The Hartree–Fock weight in 9H-purine, from energy moments

9H-Purine, C₅H₄N₄, has the SMILES c1ncc2nc[nH]c2n1, whose order numbers its heavy atoms. It is held planar, with these (y, z) in Å: C1 (0.58, −2.10), N2 (−0.76, −2.17), C3 (−1.45, −1.03), C4 (−0.78, 0.20), N5 (−1.19, 1.52), C6 (−0.07, 2.20), N7 (1.07, 1.42), C8 (0.64, 0.11), N9 (1.36, −1.01). Hydrogens lie on the outer bisectors, with C–H = 1.09 Å and N–H = 1.01 Å. Ĥ is the Coulomb Hamiltonian of 8 of its 10 valence π electrons (54 electrons in all are frozen) in 8 orbitals: π₂² π₃² π₄² π₅² of Hartree–Fock (RHF) in cc-pVDZ, and the 4 virtual π combinations closest to the STO-3G space. Its rounded integrals define a finite-basis problem, not the continuum one. Energies are in mEh, with totals counted from E(RHF) = −409.502 Eh. The Fock levels are π₂ −539 (24% on N2), π₃ −465 (26% on N5), π₄ −384, π₅ −329 (23% on C4), π₆ 171 (33% on C3), π₇ 222 (30% on C8), π₈ 290 (33% on C6) and π₉ 438 (23% on C4). Percentages are uncertified weights of orbitals on atoms and, below, of vectors in excitations i → a of the RHF determinant (only the largest are listed).

ψ is the lowest of 1764 ¹A′ states (in Cs), with energy E₀. Bound w = |⟨Φ|ψ⟩|², for the RHF determinant Φ, from its Lanczos coefficients a_k (diagonal) and b_k, which encode its energy moments, and a sharp floor under the second level. Bounds are rounded outwards. Widths are taken from the printed bounds; other table entries, intermediate steps and diagnostics use unrounded values.

As exceptions, (V/D)², the share of the variance and the share of the slack come from the printed numbers.

The second ¹A′ level (27% π₅ → π₆), rounded down, is β = 173. A verified Cholesky factorization of Ĥ − β plus a rank-one term proves that only ψ lies below it (this step needs the whole matrix, and is not timed below). So w is Φ's whole weight below 173. These are the heaviest excitations in ψ, each with the norm V and mean energy D of its part of ĤΦ, and the first-order weight (V/D)² (all uncertified):
excitation | coupling V | energy D | (V/D)² | weight in ψ
π₄ π₅ → π₆ π₇ | 77 | 781 | 0.0097 | 0.0093
π₅² → π₆² | 55 | 616 | 0.0080 | 0.0062
π₃ π₅ → π₆ π₈ | 47 | 910 | 0.0027 | 0.0049
π₅² → π₇² | 51 | 730 | 0.0049 | 0.0036
π₄² → π₇² | 49 | 811 | 0.0037 | 0.0031

Their V² make up 25% of the variance, b₁² = 255.24². With a₁ = 0, Cantelli's inequality gives w ≥ 173²/(173² + 255.24²) ≈ 0.314. Next, a₂ = 923.92, so the Ritz values are 461.96 ∓ √(461.96² + 255.24²) = −65.82 and 989.74. As E₀ is below the first, averaging (Ĥ − 989.74)² in Φ gives w ≤ (255.24² + 989.74²)/1055.56² ≈ 0.938 (Gauss). For the other side, the pivots of the Lanczos matrix minus β start from d₁ = −173, with d₂ = 923.92 − 173 + 255.24²/173 = 1127.5. Closing the chain with a* = β + b₂²/d₂ = 173 + 421.13²/1127.5 = 330.3 makes β an eigenvalue, with the levels −104.9, 173 and 1186.1 (Gauss–Radau) and the lowest eigenvector (1, −0.4109, 0.3976). No spectrum with these moments has less weight below β (Chebyshev–Markov–Stieltjes), so w ≥ 1/(1 + 0.4109² + 0.3976²) ≈ 0.753.

Repeating this for 9 steps (10 ms to find a_k and b_k), the lowest levels also enclose E₀ (Lehmann, Ritz). The last column uses the uncertified w = 0.90513:
k | a_k | b_k | d_k | a* | E₀ ≥ | E₀ ≤ | w ≥ | w ≤ | width/(1 − w)
1 | 0 | 255 | −173 | −204 | −376.6 | 0 | 0.314 | 1 | 7.2
2 | 924 | 421 | 1128 | 330 | −104.9 | −65.8 | 0.753 | 0.938 | 2.0
3 | 1439 | 675 | 1109 | 584 | −82.1 | −73.9 | 0.864 | 0.918 | 0.57
4 | 1733 | 820 | 1149 | 759 | −78.0 | −75.8 | 0.892 | 0.910 | 0.19
5 | 2036 | 926 | 1278 | 844 | −76.96 | −76.31 | 0.9007 | 0.9069 | 0.065
6 | 2214 | 935 | 1370 | 811 | −76.65 | −76.46 | 0.9037 | 0.9058 | 0.022
7 | 2010 | 962 | 1199 | 944 | −76.567 | −76.506 | 0.90464 | 0.90539 | 0.0079
8 | 2164 | 968 | 1219 | 941 | −76.543 | −76.522 | 0.90494 | 0.90523 | 0.0031
9 | 2210 | 982 | 1269 | 934 | −76.5344 | −76.5279 | 0.90506 | 0.90517 | 0.0012

At k = 3, 76% of the slack is in the lower bound, whose spectrum puts 0.073 at 173. The true second level has 1.3×10⁻⁵, and the heaviest excited levels have 0.0048 at 318 (57% π₄ → π₇), 0.015 at 487 (15% π₅² → π₆ π₇) and 0.0033 at 523 (12% π₅² → π₇²), uncertified. Lowering β to 48 or −27 would leave w ≥ 0.760 or 0.402. Knowing E₀ = −76.53 would give Eckart's w ≥ 173/249.53 ≈ 0.693, and Gordon's w ≤ 1/(1 + (76.53/255.24)²) ≈ 0.918, and then [0.879, 0.909] at k = 2, [0.8996, 0.9060] at k = 3 and [0.9036, 0.9054] at k = 4.